The magnetization curve of the spin-(1, ½, ½) Heisenberg period-three chain

Each cell n ∈ ℤ has spins aₙ, bₙ and cₙ of lengths 1, ½ and ½ (ħ = 1), and

H = H₀ − h Sᶻ_total, with H₀ = Σₙ [aₙ·bₙ + 1.5 bₙ·cₙ − 1.5 cₙ·aₙ₊₁].

Bound M, the ground state's Sᶻ per cell, for h ≥ 0.

Bounds on energies, M and h are rounded outwards (lower ones down, upper ones up). Widths come from the printed bounds.

Let e(h) be the ground-state energy per cell. At h = 1.6, the translates of

K = 0.7 a₂·b₂ + 0.3 a₃·b₃ + 0.5 b₁·c₁ + b₂·c₂ − 0.75 c₁·a₂ − 0.75 c₂·a₃ − 1.05 aᶻ₂ − 0.55 aᶻ₃ − 0.3 bᶻ₁ − 0.95 bᶻ₂ − 0.35 bᶻ₃ − 0.6 cᶻ₁ − cᶻ₂

add up to H. The lowest sectors of K begin at −3.68414 for total Sᶻ = 3/2 (47 states), −3.671 for 5/2 (23), −3.648 for 7/2 (7) and −3.075 for 9/2 (1). So e(1.6) ≥ −3.6842.

Below, L ≤ e comes in the same way from clusters of up to ten spins, with optimized weights. These are separate certificates, which are not printed, and L(1.6) = −3.68022 improves on the bound from K. A matrix-product state with ⟨H₀⟩ ≤ ε and magnetization m (both rounded safely) gives e ≤ U = ε − hm, rounded up. Reversing all spins shows that M ≥ 0 for h > 0. A ground state at h is a trial state at h′, so (h′ − h)M ≤ U(h) − L(h′), and the best h′ on each side gives the last column. A cluster certificate proves M = 2 for h > 2.348.

h | ε | m | U | L | proved M
0 | −2.0799 | 1 | −2.0799 | −2.092 | within ±1.01
0.2 | −2.0799 | 1 | −2.2799 | −2.2832 | 0.939 to 1.001
0.4 | −2.0799 | 1 | −2.4799 | −2.4813 | 0.983 to 1.001
0.6 | −2.07999 | 1 | −2.67999 | −2.68054 | 0.9934 to 1.0003
0.8 | −2.07999 | 1 | −2.87999 | −2.8803 | 0.9972 to 1.0003
1 | −2.07999 | 1 | −3.07999 | −3.08021 | 0.9986 to 1.0004
1.2 | −2.07999 | 1 | −3.27999 | −3.28017 | 0.9992 to 1.0006
1.4 | −2.07999 | 1 | −3.47999 | −3.48016 | 0.9994 to 1.0011
1.6 | −2.07999 | 1 | −3.67999 | −3.68022 | 0.9996 to 1.0021
1.8 | −2.07999 | 1 | −3.87999 | −3.8804 | 0.9997 to 1.0066
2 | −2.0799 | 1 | −4.0799 | −4.0813 | 0.99 to 1.26
2.2 | −1.0827 | 1.4738 | −4.325 | −4.3312 | 1.21 to 1.75
2.4 | 0.125 | 2 | −4.675 | −4.675 | 2

The trial energy −2.07999 − h exceeds L(0.2) by at most 0.00321 and L(1.8) by at most 0.00041, so 1 − 0.00321/(h − 0.2) ≤ M ≤ 1 + 0.00041/(1.8 − h) in between. For 0.5 ≤ h ≤ 1.5, this keeps M within 0.989 to 1.002, where 1 is 1/2 of saturation. The trial state at h = 0.6 has, averaged over n, ⟨aᶻₙ⟩ = 0.897, ⟨bᶻₙ⟩ = −0.316, ⟨cᶻₙ⟩ = 0.419, ⟨aₙ·bₙ⟩ = −0.755, ⟨bₙ·cₙ⟩ = −0.441 and ⟨cₙ·aₙ₊₁⟩ = 0.442.

At h = 1, the rows 0.6 and 1.6 give (−2.68054 + 3.07999)/0.4 ≤ M ≤ (−3.07999 + 3.68022)/0.6. That interval depends on the cluster (a run of sites in the order a₁, b₁, c₁, a₂, …) as follows. The row b₁…b₃ beats the −3.6842 of K on the same cluster, because K has simple weights in place of the optimal ones.

best of up to three clusters of each length, by the sum of both L | L(0.6) | L(1.6) | M(1) | width, as a part of saturation | time
a₁…a₂ | −2.709 | −3.746 | 0.92 to 1.12 | 10% | 0.05 s
a₁…b₂ | −2.702 | −3.6891 | 0.944 to 1.016 | 3.6% | 0.07 s
b₁…a₃ | −2.6873 | −3.687 | 0.981 to 1.012 | 1.6% | 0.1 s
b₁…b₃ | −2.6832 | −3.6812 | 0.991 to 1.003 | 0.60% | 0.3 s
c₁…a₄ | −2.681 | −3.6815 | 0.9974 to 1.0026 | 0.26% | 0.5 s
b₁…a₄ | −2.68099 | −3.68068 | 0.9975 to 1.0012 | 0.19% | 2 s
first table (up to 10 spins) | −2.68054 | −3.68022 | 0.9986 to 1.0004 | 0.090% | 2 s

The rounded table can't prove an exactly flat plateau, but it limits how wide one can be. A state of magnetization M has ⟨H₀⟩ ≥ L + hM for every row of the first table. To be a ground state it must lie at or below every trial energy, which is possible only between the fields listed here for chosen values of M.

M | ⟨H₀⟩ ≥ | lowest h | highest h
0 | −2.092 | 0 | (−2.07999 + 2.092)/1 ≤ 0.02
1 | −2.08016 | 0 | (−1.0827 + 2.08016)/(1.4738 − 1) ≤ 2.11